Lattice gas on the stretched triangular lattice, with a hard core, V₄, V₅ and V₆

The infinite stretched triangular lattice consists of the integer points (x, y) with x + y even, with metric R² = x² + 5y². Each site has an occupation n = 0 or 1, and H = Σ V nᵢnⱼ, counting each pair once, with couplings labelled by symmetry class. No two particles may form a pair of class 1, 2 or 3.

class | R² | example | pairs per site
1 | 4 | (0,0) to (2,0) | 1
2 | 6 | (0,0) to (1,1) | 2
3 | 14 | (0,0) to (3,1) | 2
4 | 16 | (0,0) to (4,0) | 1
5 | 20 | (0,0) to (0,2) | 1
6 | 24 | (0,0) to (2,2) | 2

Bound the least energy per site E₀ at each density θ from 0 to close packing, for (V₄, V₅, V₆) = (12, 10, 3), (8, 4, 5), (6, 2, 1) and (6, 5, 1).

With spatial averages θ = ⟨n⟩ and P = ⟨nᵢnⱼ⟩, the energy per site is E = V₄P₄ + V₅P₅ + 2V₆P₆. An inequality that holds in every state of a small cluster can be averaged over all the cluster's symmetry images. That makes it a linear constraint on these moments in any configuration, periodic or not. Below, a, b, c, … are the values on a cluster's sites, in order, and brackets give the classes of their pairs. Coexisting domains of two structures attain the chord between their points (θ, E). Kanamori's method proves a chord to be E₀ by writing E minus the chord as a sum of nonnegative terms.

For (12, 10, 3), E = 12P₄ + 10P₅ + 6P₆. A search of periodic cells suggests these structures, with moments (θ, P₄, P₅, P₆):
I: the empty lattice; (0, 0, 0, 0); E = 0
II: particles only where x + 2y ≡ 0 mod 7 (7-site cell); (1/7, 0, 0, 0); E = 0
III: particles only where 5x − y ≡ 0 mod 12 (6-site cell); (1/6, 0, 0, 1/12); E = 1/2
IV: particles only where x ≡ 0 mod 5 (5-site cell); (1/5, 0, 1/5, 0); E = 2
V: particles only at (0,0), with periods (4,0), (2,2) (4-site cell); (1/4, 1/4, 0, 1/4); E = 9/2

Chord I–II is exact, as E = 12P₄ + 10P₅ + 6P₆ ≥ 0.
On the 7-site cluster a (0,0), b (2,0), c (−1,1), d (1,1), e (3,1), f (0,2), g (2,2) [ab, ac, ad, ae, bc, bd, be, cd, cf, cg, de, df, dg, ef, eg, fg excluded; ce in class 4; af, bg in 5; ag, bf in 6], the integer N = a+b+c+d+e+f+g has ⟨N⟩ = 7θ and ⟨N²⟩ = 7θ + 2P₄ + 4P₅ + 4P₆, so (N−1)(N−2) ≥ 0 gives L₁ = 1 − 7θ + P₄ + 2P₅ + 2P₆ ≥ 0.
Chord II–III is exact, as E − (21θ − 3) = 3L₁ + 9P₄ + 4P₅ ≥ 0.
On the 4-site cluster a (−2,0), b (0,0), c (2,0), d (0,2) [ab, bc excluded; ac in 4; bd in 5; ad, cd in 6], N = a+b+c−d has ⟨N⟩ = 2θ and ⟨N²⟩ = 4θ + 2P₄ − 2P₅ − 4P₆, so N(N−1) ≥ 0 gives L₂ = θ + P₄ − P₅ − 2P₆ ≥ 0.
Chord III–IV is exact, as E − (45θ − 7) = 7L₁ + 4L₂ + P₄ ≥ 0.
On a (−2,0), b (0,0), c (2,0), d (−1,1), e (1,1) [ab, ad, ae, bc, bd, be, cd, ce, de excluded; ac in 4], N = a+b+c+d+e has ⟨N⟩ = 5θ and ⟨N²⟩ = 5θ + 2P₄, so (N−1)(N−2) ≥ 0 gives L₃ = 1 − 5θ + P₄ ≥ 0.
Chord IV–V is exact, as E − (50θ − 8) = 7L₁ + 4L₂ + L₃ ≥ 0.
On (0,0), (4,0) [in class 4], L₄ = ⟨b(1−a)⟩ = θ − P₄ ≥ 0.
Also 1/4 − θ = (1/4)L₃ + (1/4)L₄, so V is close-packed.

So at chemical potential μ the ground state has θ = 1/7 for 0 < μ < 21, θ = 1/6 for 21 < μ < 45 and θ = 1/5 for 45 < μ < 50. A linear program at fixed θ also bounds E₀, starting from the range that the one-site moment leaves each term alone (Fréchet's inequalities). The table gives its bound at the θ of II, III, IV and V as larger clusters are admitted, and the worst gap there, relative to |E| = 9/2 of V.

θ | 1/7 | 1/6 | 1/5 | 1/4 | gap
each term alone (Fréchet) | 0 | 0 | 0 | 0 | 100%
plus L on ≤ 4 sites | 0 | 0 | 0 | 0 | 100%
plus L on ≤ 5 sites | 0 | 0 | 0 | 3 | 44%
plus L on ≤ 7 sites | 0 | 1/2 | 2 | 9/2 | 0

For (8, 4, 5), E = 8P₄ + 4P₅ + 10P₆. The candidates are:
I: θ = 0, E = 0
II: θ = 1/7, E = 0
IV: θ = 1/5, E = 4/5
VI: particles only where x ≡ 0 mod 4 (4-site cell); (1/4, 1/4, 1/4, 0); E = 3

Chord I–II is exact, as E = 8P₄ + 4P₅ + 10P₆ ≥ 0.
Chord II–IV is exact, as E − (14θ − 2) = 2L₁ + 6P₄ + 6P₆ ≥ 0.
Chord IV–VI is exact, as E − (44θ − 8) = 2L₁ + 6L₃ + 6P₆ ≥ 0.
So θ = 1/7 for 0 < μ < 14 and θ = 1/5 for 14 < μ < 44. At θ = 1/4 the linear program's bound, with Fréchet's inequalities always kept, drops from 3 to 2 without L₁ and 21/8 without L₃. No other single L matters there.

For (6, 2, 1), E = 6P₄ + 2P₅ + 2P₆. The candidates are:
I: θ = 0, E = 0
II: θ = 1/7, E = 0
IV: θ = 1/5, E = 2/5
V: θ = 1/4, E = 2

Chord I–II is exact, as E = 6P₄ + 2P₅ + 2P₆ ≥ 0.
Chord II–IV is exact, as E − (7θ − 1) = L₁ + 5P₄ ≥ 0.
Chord IV–V is exact, as E − (32θ − 6) = L₁ + 5L₃ ≥ 0.
So θ = 1/7 for 0 < μ < 7 and θ = 1/5 for 7 < μ < 32. At θ = 1/4 the linear program's bound drops from 2 to 3/2 without L₁ and 11/8 without L₃. No other single L matters there.

For (6, 5, 1), E = 6P₄ + 5P₅ + 2P₆. The candidates are:
I: θ = 0, E = 0
II: θ = 1/7, E = 0
III: θ = 1/6, E = 1/6
V: θ = 1/4, E = 2

Chord I–II is exact, as E = 6P₄ + 5P₅ + 2P₆ ≥ 0.
Chord II–III is exact, as E − (7θ − 1) = L₁ + 5P₄ + 3P₅ ≥ 0.
Chord III–V is exact, as E − (22θ − 7/2) = (7/2)L₁ + (5/2)L₂ + (1/2)P₅ ≥ 0.
So θ = 1/7 for 0 < μ < 7 and θ = 1/6 for 7 < μ < 22. At θ = 1/4 the linear program's bound drops from 2 to 3/2 without L₁. No other single L matters there.

The searches whose results were kept took 0.02 s, with candidate clusters and inequalities already listed.